The Ising ferromagnet in a field on a three-dimensional net with coordination 6 and 7, from its Lee–Yang zeros

The infinite net has sites A, B and C in each cell (r₁,r₂,r₃). The bonds are A–A(0,0,1), A–B, A–B(0,1,0), A–B(−1,1,0), A–C(0,0,−1), A–C(−1,0,−1), B–C, B–C(−1,0,0), B–C(0,−1,0), C–C(0,0,1) and their translates, where a bare letter means cell 0. Relative to all spins up, each bond of unlike spins has weight u = e^(−2βJ) = 2/3, and each down spin z = e^(−2βh) = 1/3. Bound p = lim (ln Z)/N per site.

Bounds, including that on the zeros' angle, are rounded outwards (lower ones down, upper ones up). Gaps come from the printed numbers.

By Lee and Yang all zeros lie at z = e^(iθ), so p is the mean of g(x) = ½ ln(4/9 + (1/3)x) over x = 2 − 2cos θ in [0, 4], and g's derivatives alternate in sign. The cluster expansion p = Σ bₖzᵏ gives cₖ = ⟨cos kθ⟩ = −k bₖ, and then ⟨x⟩ = 2 − 2c₁, ⟨x²⟩ = 6 − 8c₁ + 2c₂, and so on.

A cell has one site of coordination 6 and two sites of coordination 7, ten bonds, no triangles and 15 four-rings. Expanding the density of down spins on Weitz's tree of self-avoiding walks gives, per cell of three sites:
3b₁ = u⁶ + 2u⁷, so c₁ = −448/6561
3b₂ = 6u¹¹ + (7/2)u¹² − 6u¹³ − 5u¹⁴, so c₂ ≈ −0.03226
3b₃ = 6u¹⁵ + 39u¹⁶ − 6u¹⁷ − (251/3)u¹⁸ − 20u¹⁹ + 45u²⁰ + (62/3)u²¹, so c₃ ≈ −0.01903
3b₄ = 3u¹⁸ + 12u¹⁹ + 110u²⁰ + 190u²¹ − 375u²² − 750u²³ + (1287/4)u²⁴ + 894u²⁵ + 44u²⁶ − 346u²⁷ − (209/2)u²⁸, so c₄ ≈ −0.01337
3b₅ = 4u²¹ + 12u²² + 94u²³ + 236u²⁴ + 990u²⁵ − 19u²⁶ − 5744u²⁷ − 3885u²⁸ + 10014u²⁹ + (47556/5)u³⁰ − 6688u³¹ − 8555u³² + 740u³³ + 2700u³⁴ + (2952/5)u³⁵, so c₅ ≈ −0.01001
3b₆ = 6u²⁴ + 30u²⁵ + 129u²⁶ + 342u²⁷ + 1221u²⁸ + 2662u²⁹ + 4290u³⁰ − 18026u³¹ − (112981/2)u³² + 21762u³³ + 155122u³⁴ + 31232u³⁵ − (1125635/6)u³⁶ − 92476u³⁷ + 102533u³⁸ + 75750u³⁹ − (31251/2)u⁴⁰ − 21276u⁴¹ − (10739/3)u⁴², so c₆ ≈ −0.007882

For k = 0, 1, …, the moments mₖ = ⟨xᵏ⟩ begin 1, 14018/6561, then about 6.48174, 21.6994, 76.1190, 274.402. The means of (4 − x)xᵏ begin 12226/6561, then about 2.06451, 4.22753, 10.6788, 30.0737. These means, and the rules and series below, use the unrounded cₖ.

A Gauss, Radau or Lobatto rule replaces the spectrum by a few weighted nodes with the same moments up to order K, fixing none, one or both ends of x's range as nodes. The others are the roots of a polynomial that is orthogonal under the weight which vanishes at those ends. The rule integrates a Hermite interpolant of g, whose remainder has one sign, so rules with a node at 0 give lower bounds and the others upper bounds.
K = 1: Lobatto gives 0.4659 g(0) + 0.5341 g(4) ≈ −0.1889 + 0.1537, so p ≥ −0.036.
   Gauss gives g(2.137), so p ≤ 0.073.
K = 2: Radau gives 0.2957 g(0) + 0.7043 g(3.034) ≈ −0.120 + 0.132, so p ≥ 0.012.
   Radau gives 0.6443 g(1.108) + 0.3557 g(4) ≈ −0.066 + 0.102, so p ≤ 0.036.
K = 3: Lobatto gives 0.21381 g(0) + 0.516422 g(2.04771) + 0.26977 g(4) ≈ −0.086692 + 0.030875 + 0.077608, so p ≥ 0.0217.
   Gauss, from the roots of x² − 4.0957x + 2.2690, gives 0.4680 g(0.6605) + 0.5320 g(3.435) ≈ −0.0956 + 0.1233, so p ≤ 0.0277.
K = 4: Radau, from the roots of x² − 5.0544x + 5.1774, gives 0.16613 g(0) + 0.40366 g(1.4275) + 0.43021 g(3.6269) ≈ −0.0674 − 0.0168 + 0.1082, so p ≥ 0.0240.
   Radau, from the roots of x² − 3.08987x + 1.15462, gives 0.364234 g(0.43489) + 0.419995 g(2.6550) + 0.215771 g(4) ≈ −0.0963 + 0.0598 + 0.0621, so p ≤ 0.0256.

Gaps are relative to the last row's midpoint, p ≈ 0.0248.
K | p ≥ | p ≤ | gap/p
5 | 0.02461 | 0.02506 | 1.8%
6 | 0.02477 | 0.02491 | 0.56%
7 | 0.024821 | 0.024858 | 0.15%
These rules and 7 exact moments took 2 s. Up to K = 1 the lower rules don't beat the trivial p ≥ 0. The cluster expansion begins with about 0.02276 + 0.001792 + 0.0002349 + 4.127×10⁻⁵ ≈ 0.02483. Over a range of z, until the bounds grow wide, K = 7 gives:
z | p ≥ | p ≤
1/10 | 0.006996 | 0.006997
1/4 | 0.018191 | 0.018195
1/3 | 0.024821 | 0.024858
1/2 | 0.03881 | 0.03971

The magnetization is M = ⟨(8/9)/(4/9 + (1/3)x)⟩. That function's derivatives have the opposite signs, so the K = 7 rules swap sides and give 0.94517 ≤ M ≤ 0.94575. The lowest node of the upper rule for p, x = 0.175, proves that zeros come within 0.422 radians of z = 1.